Ground state of a quantum graph with one independent loop and four Dirichlet ends

The wires are AB, AD, BC, CE, CI, DG, EF, EH, GI, GJ, AO, BO, DO, IO of length 1. On each, the Hamiltonian is −d²/dx². At an end marked O, ψ = 0. At the vertices A to J, ψ is continuous and its outgoing slopes add up to zero. Bound the lowest level λ₁.

Bounds are rounded outwards (lower ones down, upper ones up), and the tabulated energies are rounded up. Gaps come from the printed bounds.

The total length is 14, and cutting CE, EF, EH or GJ would isolate a part from O, so rearrangement onto an interval with one free end gives λ₁ ≥ π²/784 ≥ 0.0125.

The torsion function w solves −w″ = 1. Its vertex values, named after the vertices, obey Σ(own − neighbour's)/ℓ = Σℓ/2, summed over a vertex's wires, of lengths ℓ:

6A − 2B − 2D = 3
−2A + 6B − 2C = 3
−2B + 6C − 2E − 2I = 3
−2A + 6D − 2G = 3
−2C + 6E − 2F − 2H = 3
−2E + 2F = 1
−2D + 6G − 2I − 2J = 3
−2E + 2H = 1
−2C − 2G + 6I = 3
−2G + 2J = 1

So (A, B, C, D, E, F, G, H, I, J) = (465, 593, 1029, 517, 1504, 1599, 801, 1599, 705, 896)/190.

wire | ℓ | w, with x from the first end | maximum | ∫w | ∫w²
AB | 1 | 93/38 + 223x/190 − x²/2 | 3.121 at B | 2.868 | 8.26
AD | 1 | 93/38 + 147x/190 − x²/2 | 2.747 at x = 147/190 | 2.668 | 7.12
BC | 1 | 593/190 + 531x/190 − x²/2 | 5.416 at C | 4.352 | 19.38
CE | 1 | 1029/190 + 3x − x²/2 | 7.916 at E | 6.749 | 46.07
CI | 1 | 1029/190 − 229x/190 − x²/2 | 5.416 at C | 4.646 | 21.83
DG | 1 | 517/190 + 379x/190 − x²/2 | 4.216 at G | 3.552 | 12.80
EF | 1 | 752/95 + x − x²/2 | 8.416 at F | 8.249 | 68.07
EH | 1 | 752/95 + x − x²/2 | 8.416 at H | 8.249 | 68.07
GI | 1 | 801/190 − x/190 − x²/2 | 4.216 at G | 4.046 | 16.40
GJ | 1 | 801/190 + x − x²/2 | 4.716 at J | 4.549 | 20.72
AO | 1 | 93/38 − 37x/19 − x²/2 | 93/38 at A | 1.307 | 2.21
BO | 1 | 593/190 − 249x/95 − x²/2 | 3.121 at B | 1.644 | 3.52
DO | 1 | 517/190 − 211x/95 − x²/2 | 2.721 at D | 1.444 | 2.70
IO | 1 | 141/38 − 61x/19 − x²/2 | 141/38 at I | 1.939 | 4.91

For a positive function, the least value of −w″/w is a lower bound (Barta), so λ₁ ≥ 1/max w ≥ 0.1188. As a trial state, w gives λ₁ ≤ ∫w/∫w² ≈ 56.26/302.1, at most 0.1863.

Grounding one more vertex (ψ = 0 there) gives a lowest level of at most λ₂. The new torsion function peaks at 38/5 for A, 6.378 for B, 28/9 for C, 377/49 for D, 40/11 for E, 3.970 for F, 43/6 for G, 3.970 for H, 6.055 for I and 171/22 for J. With C grounded it has A = 13/9, B = 53/54, D = 50/27, E = 5/2, F = 3, G = 47/18, H = 3, I = 37/27, J = 28/9 and peaks at J, so Barta gives λ₂ ≥ 0.321.

With more digits, the energy of w is 56.261/302.06 ≈ 0.18626, and its variance is 14/302.06 − 0.18626² ≈ 0.01166. Temple's bound is 0.18626 − 0.01166/(0.321 − 0.18626), so λ₁ ≥ 0.0997, no better than Barta's 0.1188. Each further step solves −v″ = w and replaces w by v. The table gives its energy and variance, and Temple's bound both with λ₂ ≥ 0.321 and with λ₂ ≥ 0.464, which an exact count of levels proves.

step | upper | variance | lower, with 0.321 | with 0.464 | smaller gap/upper | time so far
1 | 0.18626 | 0.01166 | 0.0997 | 0.1442 | 23% | <1 ms
2 | 0.1698 | 0.000677 | 0.1653 | 0.1674 | 1.4% | 3 ms
3 | 0.16793 | 8.12×10⁻⁵ | 0.16739 | 0.16765 | 0.17% | 4 ms
4 | 0.1676948 | 1.04×10⁻⁵ | 0.167626 | 0.167659 | 0.021% | 7 ms